Comparing seven minima of two electrons on charges 1/2, 1/2, 1/3 and 1/3

Two electrons move in the continuum around fixed charges 1/2, 1/2, 1/3 and 1/3. In atomic units Ĥ has their kinetic energy and all Coulomb energies, including C/R among the centres. E(R) is the lowest level of the symmetry named:
(a) X(1), X(2), X(3) and X(4) lie on a line in that order, with spacing R, with charges (1/2, 1/2, 1/3, 1/3): ¹Σ⁺ (totally symmetric) of C∞v
(b) X(1), X(2), X(3) and X(4) lie on a line in that order, with spacing R, with charges (1/2, 1/3, 1/2, 1/3): ¹Σ⁺ (totally symmetric) of C∞v
(c) X(1), X(2), X(3) and X(4) lie on a line in that order, with spacing R, with charges (1/2, 1/3, 1/3, 1/2): ¹Σg⁺ (totally symmetric) of D∞h
(d) X(1), X(2), X(3) and X(4) lie on a line in that order, with spacing R, with charges (1/3, 1/2, 1/2, 1/3): ¹Σg⁺ (totally symmetric) of D∞h
(e) X(1), X(2), X(3) and X(4) go round a square of side R, with charges (1/2, 1/3, 1/2, 1/3): ¹Ag of D2h
(f) X(1), X(2), X(3) and X(4) go round a rhombus of side R, whose angle at X(1) is 60°, with charges (1/2, 1/3, 1/2, 1/3): ¹Ag of D2h
(g) X(1), X(2), X(3) and X(4) go round a rhombus of side R, whose angle at X(1) is 60°, with charges (1/3, 1/2, 1/3, 1/2): ¹Ag of D2h
How do their minima over R compare?

Bounds are rounded outwards (lower ones down, upper ones up). Differences between minima and their percentages come from the printed bounds.

At sizes chosen from an uncertified scan of each curve, correlated Gaussians give upper bounds. Lower bounds come from Bazley's projection of the repulsion, or from Temple's inequality weighted by the inverse kinetic energy, with Bazley's bound on the next level of the same symmetry. Near each minimum:

curve | C | enclosures of E at sizes R
(a) | (1/9)/1 + (1/6)/1 + (1/4)/1 + 2·(1/6)/2 + (1/6)/3 = 0.75 | [−0.4165732, −0.4165625] at 1.663, [−0.4165934, −0.4165821] at 1.68, [−0.41657291, −0.41656288] at 1.7
(b) | 3·(1/6)/1 + (1/9)/2 + (1/4)/2 + (1/6)/3 ≈ 0.736 | [−0.41176422, −0.41175419] at 1.642, [−0.4117841, −0.4117737] at 1.66, [−0.41176388, −0.41175384] at 1.68
(c) | (1/9)/1 + 2·(1/6)/1 + 2·(1/6)/2 + (1/4)/3 ≈ 0.694 | [−0.40005194, −0.40005087] at 1.613, [−0.40005355, −0.40005253] at 1.62, [−0.40005176, −0.40005071] at 1.625
(d) | 2·(1/6)/1 + (1/4)/1 + 2·(1/6)/2 + (1/9)/3 ≈ 0.787 | [−0.426004596, −0.426003647] at 1.73, [−0.42600707, −0.42600581] at 1.74, [−0.42600462, −0.42600358] at 1.744
(e) | 4·(1/6)/1 + (1/9)/1.414 + (1/4)/1.414 ≈ 0.922 | [−0.456807517, −0.456806641] at 1.816, [−0.45681000, −0.45680871] at 1.82, [−0.456807212, −0.456806420] at 1.8285
(f) | (1/9)/1 + 4·(1/6)/1 + (1/4)/1.732 ≈ 0.922 | [−0.448068021, −0.448067241] at 1.852, [−0.448069810, −0.448068975] at 1.86, [−0.448067838, −0.448067049] at 1.864
(g) | 4·(1/6)/1 + (1/4)/1 + (1/9)/1.732 ≈ 0.981 | [−0.462879145, −0.462878225] at 1.936, [−0.462880891, −0.462880088] at 1.95, [−0.462879435, −0.462878535] at 1.952

Scaling lengths by R turns R²Ĥ into a kinetic energy plus R times a fixed potential, so R²E is concave and lies above its chords. The chords through those sizes bound the minimum, and chords through further ones, which are not listed, show that E is higher in the rest of the range given. Where that range is open at one end or both, bounds without the electrons' repulsion cover what remains. A minimum over less than all R may be only local.

curve | sizes solved | range | R at the minimum | minimum | above (g)
(a) | 12 | R ≤ 12 | 1.663 to 1.7 | [−0.416600, −0.4165821] | [0.046280088, 0.04630397] (±0.026%)
(b) | 13 | all R | 1.642 to 1.68 | [−0.411791, −0.4117737] | [0.051089088, 0.05111237] (±0.023%)
(c) | 15 | all R | 1.613 to 1.625 | [−0.4000548, −0.40005253] | [0.062825288, 0.06283354] (±0.0066%)
(d) | 14 | all R | 1.73 to 1.744 | [−0.4260095, −0.42600581] | [0.036870588, 0.03688026] (±0.013%)
(e) | 13 | all R | 1.816 to 1.8285 | [−0.4568113, −0.45680871] | [0.006068788, 0.00607736] (±0.071%)
(f) | 13 | all R | 1.852 to 1.864 | [−0.44807110, −0.448068975] | [0.014808988, 0.014817095] (±0.027%)
(g) | 13 | all R | 1.936 to 1.952 | [−0.46288607, −0.462880088] | —

The minima are ordered (g) < (e) < (f) < (d) < (a) < (b) < (c). At R = 1.95, (g) is at least 0.006068788 below each of the others anywhere in its range. Nothing is proved about other shapes.